One electron on the bare nuclei of C₄H₄N₂O₂ (SMILES O=C(O)c1ncc[nH]1)

The 12 nuclei of C₄H₄N₂O₂ are fixed by this idealized Z-matrix, in bohr and degrees:
O1
C2 O1 2.3
O3 C2 2.55 O1 121
C4 C2 2.75 O1 126 O3 180
N5 C4 2.5 C2 127 O1 180
C6 N5 2.6 C4 106 C2 180
C7 C6 2.6 N5 111 C4 0
N8 C7 2.6 C6 105 N5 0
H9 O3 1.85 C2 105 O1 0
H10 C6 2.05 N5 121 C4 180
H11 C7 2.05 C6 133 N5 180
H12 N8 1.9 C4 125 C2 0
One nonrelativistic electron in ℝ³ has H = −½Δ − Σ Zᵢ/rᵢ in atomic units. We enclose the deepest levels of this ion, C₄H₄N₂O₂⁵⁷⁺.

Bounds are rounded outwards (lower ones down, upper ones up). Percentages come from the printed numbers.

Near a nucleus Z, the other 11 attract by Φ + U₁ + U₂ + …, where the multipole Uₗ has the angular mean square (Mₗrˡ)²/(2l+1), so M₁ is the field. Its 1s level should be near e = −Z²/2 − Φ. Distances are shown rounded, but all sums use them unrounded.
O1: Φ = 6/2.3 + 8/4.22 + 6/4.50 + 7/6.81 + 6/8.55 + 6/8.04 + 7/5.53 + 1/4.22 + 1/10.5 + 1/9.59 + 1/5.24 ≈ 10.204, so e ≈ −42.204. The fields, 1.1 from C2, 0.45 from O3, 0.30 from C4, 0.23 from N8 and 7 more, combine to M₁ = 2.24; M₂ = 0.624 and M₃ = 0.225.
C2: Φ = 8/2.3 + 8/2.55 + 6/2.75 + 7/4.70 + 6/6.77 + 6/6.86 + 7/4.72 + 1/3.52 + 1/8.62 + 1/8.69 + 1/5.26 ≈ 14.238, so e ≈ −32.238. The fields, 1.5 from O1, 1.2 from O3, 0.79 from C4, 0.32 from N5 and 7 more, combine to M₁ = 0.244; M₂ = 0.851 and M₃ = 0.468.
O3: Φ = 8/4.22 + 6/2.55 + 6/4.42 + 7/5.26 + 6/7.78 + 6/8.60 + 7/6.89 + 1/1.85 + 1/9.29 + 1/10.6 + 1/7.72 ≈ 10.291, so e ≈ −42.291. The fields, 0.92 from C2, 0.45 from O1, 0.31 from C4, 0.29 from H9 and 7 more, combine to M₁ = 1.89; M₂ = 0.484 and M₃ = 0.191.
C4: Φ = 8/4.50 + 6/2.75 + 8/4.42 + 7/2.5 + 6/4.07 + 6/4.22 + 7/2.63 + 1/5.96 + 1/6.02 + 1/6.17 + 1/4.03 ≈ 14.872, so e ≈ −32.872. The fields, 1.1 from N5, 1.0 from N8, 0.79 from C2, 0.41 from O3 and 7 more, combine to M₁ = 0.420; M₂ = 0.778 and M₃ = 0.323.
N5: Φ = 8/6.81 + 6/4.70 + 8/5.26 + 6/2.5 + 6/2.6 + 6/4.29 + 7/4.21 + 1/7.08 + 1/4.06 + 1/6.30 + 1/6.02 ≈ 12.457, so e ≈ −36.957. The fields, 0.96 from C4, 0.89 from C6, 0.40 from N8, 0.33 from C7 and 7 more, combine to M₁ = 2.00; M₂ = 0.556 and M₃ = 0.233.
C6: Φ = 8/8.55 + 6/6.77 + 8/7.78 + 6/4.07 + 7/2.6 + 6/2.6 + 7/4.13 + 1/9.57 + 1/2.05 + 1/4.27 + 1/5.98 ≈ 12.014, so e ≈ −30.014. The fields, 1.0 from N5, 0.89 from C7, 0.41 from N8, 0.36 from C4 and 7 more, combine to M₁ = 1.97; M₂ = 0.559 and M₃ = 0.262.
C7: Φ = 8/8.04 + 6/6.86 + 8/8.60 + 6/4.22 + 7/4.29 + 6/2.6 + 7/2.6 + 1/10.2 + 1/4.19 + 1/2.05 + 1/4.04 ≈ 11.927, so e ≈ −29.927. The fields, 1.0 from N8, 0.89 from C6, 0.38 from N5, 0.34 from C4 and 7 more, combine to M₁ = 2.00; M₂ = 0.556 and M₃ = 0.256.
N8: Φ = 8/5.53 + 6/4.72 + 8/6.89 + 6/2.63 + 7/4.21 + 6/4.13 + 6/2.6 + 1/8.21 + 1/6.13 + 1/4.08 + 1/1.9 ≈ 12.647, so e ≈ −37.147. The fields, 0.89 from C7, 0.87 from C4, 0.40 from N5, 0.35 from C6 and 7 more, combine to M₁ = 1.65; M₂ = 0.575 and M₃ = 0.247.

Cutting space into disjoint balls and their exterior, with Neumann conditions, lowers every level. For a nucleus alone in a ball of radius d, the slopes of hydrogen's regular s and p solutions at Zd give floors, in units of Z²: O (d = 0.7) has its first two levels above −0.503×64 and −0.181×64; N (d = 0.8) has its first two levels above −0.503×49 and −0.181×49; C (d = 0.8) has its first two levels above −0.509×36 and −0.193×36; H (d = 0.5) has no level under −3.056. In C4's ball the others attract by at most Σ Z/(distance − 0.8) ≈ 8/3.70 + 6/1.95 + 8/3.62 + 7/1.7 + 6/3.27 + 6/3.42 + 7/1.83 + 1/5.16 + 1/5.22 + 1/5.37 + 1/3.23, which rounds up to 19.9. The exterior's potential is harmonic, so it is lowest on some ball's surface. For each ball, here are that attraction, the floors under its first two levels, and the floor under the potential on its surface.
ball | others | first | second | surface
O1 | 12.5 | −44.7 | −24.1 | −24.0
C2 | 19.5 | −37.9 | −26.5 | −27.0
O3 | 12.7 | −44.9 | −24.3 | −24.2
C4 | 19.9 | −38.3 | −26.9 | −27.4
N5 | 16.2 | −40.9 | −25.1 | −25.0
C6 | 15.8 | −34.2 | −22.8 | −23.3
C7 | 15.7 | −34.1 | −22.7 | −23.2
N8 | 16.6 | −41.3 | −25.5 | −25.4
H12 (the worst H) | 15.3 | −18.4 | – | −17.3
So at most 8 levels lie under ρ = −27.4, set by C4's surface, and the ground energy is at least −44.9, against −1682 for the united atom.

With that count, Temple's lower bound lies about σ²/(−27.4 − e) under the energy of a trial function with variance σ². A plain 1s has σ² ≈ M₁²/Z² + 9M₂²/2Z⁴ + 45M₃²/Z⁶. The factor 1 + Σ Uₗ(1/(lZ²) + r/((l+1)Z)), over l ≤ L, cancels those multipoles and gains about 9M₁²/4Z⁴ + 15M₂²/2Z⁶ + 525M₃²/8Z⁸.
O1: σ² ≈ 2.24²/64 + 0.624²/910 + 0.225²/5825 ≈ 0.079, and with every remainder bounded it is at most 0.079, costing 0.079/14.8 = 0.0053. Polarizing gains 0.0028 + 1.1×10⁻⁵ + 2.0×10⁻⁷, and leaves σ² ≤ 0.00070, 7.4×10⁻⁵, 6.0×10⁻⁵ for L = 1, 2, 3.
C2: σ² ≈ 0.244²/36 + 0.851²/288 + 0.468²/1037 ≈ 0.0044, and with every remainder bounded it is at most 0.0046, costing 0.0046/4.84 = 0.00095. Polarizing gains 0.00010 + 0.00012 + 8.6×10⁻⁶, and leaves σ² ≤ 0.0029, 0.00028, 3.0×10⁻⁵ for L = 1, 2, 3.
O3: σ² ≈ 1.89²/64 + 0.484²/910 + 0.191²/5825 ≈ 0.056, and with every remainder bounded it is at most 0.057, costing 0.057/14.9 = 0.0038. Polarizing gains 0.0020 + 6.7×10⁻⁶ + 1.4×10⁻⁷, and leaves σ² ≤ 0.00040, 4.0×10⁻⁵, 3.1×10⁻⁵ for L = 1, 2, 3.
C4: σ² ≈ 0.420²/36 + 0.778²/288 + 0.323²/1037 ≈ 0.0071, and with every remainder bounded it is at most 0.0073, costing 0.0073/5.47 = 0.0013. Polarizing gains 0.00031 + 9.7×10⁻⁵ + 4.1×10⁻⁶, and leaves σ² ≤ 0.0024, 0.00014, 1.6×10⁻⁵ for L = 1, 2, 3.
N5: σ² ≈ 2.00²/49 + 0.556²/534 + 0.233²/2614 ≈ 0.082, and with every remainder bounded it is at most 0.082, costing 0.082/9.56 = 0.0086. Polarizing gains 0.0037 + 2.0×10⁻⁵ + 6.2×10⁻⁷, and leaves σ² ≤ 0.00083, 0.00014, 0.00011 for L = 1, 2, 3.
C6: σ² ≈ 1.97²/36 + 0.559²/288 + 0.262²/1037 ≈ 0.11, and with every remainder bounded it is at most 0.11, costing 0.11/2.61 = 0.042. Polarizing gains 0.0067 + 5.0×10⁻⁵ + 2.7×10⁻⁶, and leaves σ² ≤ 0.0021, 0.00047, 0.00039 for L = 1, 2, 3.
C7: σ² ≈ 2.00²/36 + 0.556²/288 + 0.256²/1037 ≈ 0.11, and with every remainder bounded it is at most 0.12, costing 0.12/2.53 = 0.047. Polarizing gains 0.0069 + 5.0×10⁻⁵ + 2.6×10⁻⁶, and leaves σ² ≤ 0.0021, 0.00049, 0.00041 for L = 1, 2, 3.
N8: σ² ≈ 1.65²/49 + 0.575²/534 + 0.247²/2614 ≈ 0.056, and with every remainder bounded it is at most 0.057, costing 0.057/9.75 = 0.0058. Polarizing gains 0.0026 + 2.1×10⁻⁵ + 6.9×10⁻⁷, and leaves σ² ≤ 0.00082, 8.4×10⁻⁵, 5.6×10⁻⁵ for L = 1, 2, 3.

Lehmann's method treats the 8 functions together: if (H−λ)(H−ρ) is negative on the span of m of them, m levels lie between λ and ρ. Terms between sites are bounded by Cauchy–Schwarz. This and Ritz's upper bounds take 1.3 s of interval arithmetic. The table has each level's enclosure without polarization, its widths before rounding as L grows, and the best enclosure.
level | near | L=0 | widths at L=1, 2, 3 | best | width/Φ
1 | O3 | [−42.2949, −42.2910] | 3×10⁻⁵, 2×10⁻⁶, 2×10⁻⁶ | [−42.293009, −42.293006] | 3×10⁻⁵%
2 | O1 | [−42.2093, −42.2039] | 5×10⁻⁵, 4×10⁻⁶, 4×10⁻⁶ | [−42.206728, −42.206724] | 4×10⁻⁵%
3 | N8 | [−37.1529, −37.1470] | 8×10⁻⁵, 8×10⁻⁶, 5×10⁻⁶ | [−37.149616, −37.149610] | 5×10⁻⁵%
4 | N5 | [−36.9659, −36.9572] | 8×10⁻⁵, 1×10⁻⁵, 1×10⁻⁵ | [−36.960985, −36.960974] | 9×10⁻⁵%
5 | C4 | [−32.8738, −32.8724] | 0.0004, 2×10⁻⁵, 4×10⁻⁶ | [−32.872840, −32.872835] | 3×10⁻⁵%
6 | C2 | [−32.23870, −32.23774] | 0.0006, 6×10⁻⁵, 8×10⁻⁶ | [−32.237984, −32.237975] | 6×10⁻⁵%
7 | C6 | [−30.056, −30.013] | 0.0008, 0.0002, 0.0002 | [−30.0206, −30.0204] | 0.002%
8 | C7 | [−29.972, −29.927] | 0.0008, 0.0002, 0.0002 | [−29.9343, −29.9340] | 0.003%

The O levels spread over at least 0.0862, from O3 up to O1. The N levels spread over at least 0.188, from N8 up to N5. The C levels spread over at least 2.93, from C4 up to C7. To more digits C7's e is in [−29.9271038, −29.9271037], so level 8 lies between 0.00689 and 0.00720 below it. The balls' −44.9 was 6.2% too low.